A Delsarte–Yudin test of 3 mutually unbiased bases in dimension 8 as a ground state of exp(−2r)/r on ℂP⁷

N = 24 pure states of a system with 8 levels act as classical particles. Unit vectors x and y have the distance r = √(1 − |⟨x,y⟩|²). The energy E sums exp(−2r)/r over all 276 pairs, and E₀ is its minimum. The candidate is 3 of the 9 mutually unbiased bases that are known to exist here.

Bounds are rounded outwards (lower ones down, upper ones up). Unlike other decimals, differences from a bound (also as percentages) use its printed value.

A vector is orthogonal to the 7 others of its basis, and has squared overlap 1/8 with the 16 in other bases.

Write exp(−2r)/r as f(t), with t = |⟨x,y⟩|². The zonal polynomials of ℂP⁷ are P₁ = (8t − 1)/7, P₂ = (45t² − 18t + 1)/28, P₃ = (220t³ − 165t² + 30t − 1)/84, … Decimals are calculated from unrounded values, and then rounded.
t | partners n | f | P₁ | P₂ | P₃
0 | 7 | 0.13533528 | −1/7 | 1/28 | −1/84
1/8 | 16 | 0.16462864 | 0 | −5/256 | 11/1536
So E/N = ½ Σ n f = 1.7907026. The candidate's structure factors S_k = 1 + Σ n P_k are S₁ = 0, S₂ = 15/16, S₃ = 33/32, so it's a 1-design. Any configuration's S_k are sums of squares, and for h = Σ c_k P_k,
2E/N = 24c₀ − h(1) + Σ n (f − h) + Σ_(k≥1) c_k S_k.
A bound needs h ≤ f and c₁, c₂, … ≥ 0.

Interpolating f at its own 0, 1/8, 1/8 gives Newton coefficients 0.13533528, 0.23434687, 0.28577649, and h = 0.16810162 + 0.27381848 P₁ + 0.17781649 P₂. It proves E₀/N ≥ 1.7073, and misses the candidate by (c₂S₂)/2 ≈ 0.0834.

With S₁ = 0 the 23 partners have the mean t = 2/23, so Jensen's inequality suggests a tangent there. At t = 2/23, f = 0.15480635 and f′ = 0.24678536, so the tangent is h = 0.16419493 + 0.21593719 P₁. The slack f − h = (t − 2/23)² f⁽²⁾(ξ)/2 is nonnegative, like every derivative of f. Hence E₀/N ≥ (24c₀ − h(1))/2 ≈ (24 × 0.16419493 − 0.38013212)/2, and
1.7802 ≤ E₀/N ≤ 1.7908.

These bounds differ by 0.0106, which is 6.6% of the 0.161 saved over random positions. Of the slack, 66.7% comes from t = 0 and 33.3% from t = 1/8. The candidate is not a ground state: numerical descent reaches a verified E/N ≤ 1.7804, which is below the candidate's E/N by 0.0103, or 97% of the gap. So 1.7802 ≤ E₀/N ≤ 1.7804.